Consistent marginals for the spin-½ Heisenberg diamond chain with bonds between its nodes

Each cell n ∈ ℤ has spins aₙ, bₙ and cₙ of length ½ (ħ = 1), and

H = Σₙ [aₙ·bₙ + aₙ·cₙ + bₙ·aₙ₊₁ + cₙ·aₙ₊₁ + 0.5 bₙ·cₙ + aₙ·aₙ₊₁].

Bound the ground-state energy per cell, e, by requiring a cluster's density matrix to look translation invariant.

Gaps and percentages come from the printed, rounded numbers, unless stated otherwise.

On the consecutive sites a₁, b₁, c₁, a₂, b₂, c₂, a₃ (written a₁…a₃), sharing each term equally among its copies gives

K = (1/2) (a₁·b₁ + a₂·b₂ + a₁·c₁ + a₂·c₂ + b₁·a₂ + b₂·a₃ + c₁·a₂ + c₂·a₃ + a₁·a₂ + a₂·a₃) + (1/4) (b₁·c₁ + b₂·c₂),

whose translates add up to H. The sectors of K begin at −1.375 for total spin ½ (14 multiplets), −0.875 for 3/2 (14), −0.375 for 5/2 (6) and 1.375 for 7/2 (1). So e ≥ −1.375 (bounds are verified and rounded outwards). Averaged over translations, the true state has the same reduced density matrix (marginal) on a₁…a₂ and a₂…a₃, and minimizing ⟨K⟩ under that condition raises the bound to −1.1766. To see what matters, each row below requires one more operator to have the same mean on all its copies in the cluster. Each was picked for its gain and simplicity, from up to 13 tried at that step.

operator | copies' means in the previous optimal density matrix | e ≥ | part of the full gain so far | lost if only this row is dropped (from unrounded values)
aₙ·bₙ | −0.50, −0.33 | −1.3702 | 2% | 50%
aₙ·cₙ | −0.59, −0.31 | −1.3235 | 26% | 50%
bₙ·aₙ₊₁ | −0.18, −0.50 | −1.2762 | 50% | 50%
cₙ·aₙ₊₁ | −0.21, −0.65 | −1.1766 | 100% | 50%

The multipliers of these conditions add terms that cancel between translates. Rounded, they give the certificate

K′ = 0.17 a₁·b₁ + 0.83 a₂·b₂ + 0.17 a₁·c₁ + 0.83 a₂·c₂ + 0.83 b₁·a₂ + 0.17 b₂·a₃ + 0.83 c₁·a₂ + 0.17 c₂·a₃ + 0.25 b₁·c₁ + 0.25 b₂·c₂ + 0.5 a₁·a₂ + 0.5 a₂·a₃.

The sectors of K′ begin at −1.1786 for total spin ½, −1.163 for 3/2, −1.166 for 5/2 and 1.375 for 7/2. So e ≥ −1.1786. The last row's −1.1766 uses the multipliers before rounding, in a separate certificate.

Matrix-product states of bond dimension χ give e ≤ −1.086 (χ = 2), −1.1645 (χ = 4), −1.16853 (χ = 8) and −1.16854 (χ = 16 to 32). The best product state found has −0.62500, so the correlation energy is about 0.54354. The table's three lower bounds impose no condition, equal means for the terms of H, and equal marginals. The gap from the third to −1.16854 is given relative to the correlation energy.

best cluster tried of each length | states | no condition | terms of H | marginals | gap | time
a₁…a₂ | 16 | −1.625 | −1.625 | −1.625 | 84% | 0.02 s
a₁…b₂ | 32 | −1.559 | −1.537 | −1.537 | 68% | 0.03 s
a₁…c₂ | 64 | −1.375 | −1.212 | −1.212 | 8.0% | 0.04 s
a₁…a₃ | 128 | −1.375 | −1.1766 | −1.1766 | 1.5% | 0.09 s
a₁…b₃ | 256 | −1.348 | −1.1757 | −1.1726 | 0.75% | 0.1 s
a₁…c₃ | 512 | −1.291 | −1.1742 | −1.1709 | 0.43% | 0.2 s
a₁…a₄ | 1024 | −1.305 | −1.1708 | −1.16885 | 0.057% | 0.4 s
a₁…b₄ | 2048 | −1.285 | −1.1708 | −1.16875 | 0.039% | 1 s
a₁…c₄ | 4096 | −1.251 | −1.1707 | −1.16867 | 0.024% | 9 s

Hence −1.16867 ≤ e ≤ −1.16854. The lower bound comes from the marginals on a₁…c₄, by a separate certificate that is not printed. On a₁…c₄, operators outside H close 94% of the gap left at −1.1707.

uncertified mean | optimum on 7 spins | on 12 | trial state
aₙ·bₙ | −0.361 | −0.355 | −0.356
aₙ·cₙ | −0.361 | −0.355 | −0.356
bₙ·aₙ₊₁ | −0.361 | −0.355 | −0.356
cₙ·aₙ₊₁ | −0.361 | −0.355 | −0.356
bₙ·cₙ | 0.250 | 0.250 | 0.250
aₙ·aₙ₊₁ | 0.141 | 0.128 | 0.129

The optimum has entropy 1.91 bits on a₁…a₃ but 2.08 on a₁…a₂, a drop that no translation-invariant state can have. On a₁…c₄ the drop is 0.23 bits.

With coefficient g on O = aₙ·bₙ + aₙ·cₙ + bₙ·aₙ₊₁ + cₙ·aₙ₊₁ + aₙ·aₙ₊₁, equal marginals within a₁…a₄ and freshly optimized trial states with χ ≤ 16 give:

g | e ≥ | e ≤ | product state | gap | ⟨O⟩ at the optimum | in the trial state
0.25 | −0.501 | −0.485 | −0.188 | 5.4% | −0.500 | −0.443
0.5 | −0.626 | −0.596 | −0.250 | 8.7% | −0.500 | −0.443
1 | −1.16885 | −1.16854 | −0.62500 | 0.057% | −1.294 | −1.294
1.5 | −1.81577 | −1.81531 | −1.00000 | 0.056% | −1.294 | −1.294
2 | −2.46269 | −2.46209 | −1.37500 | 0.055% | −1.294 | −1.294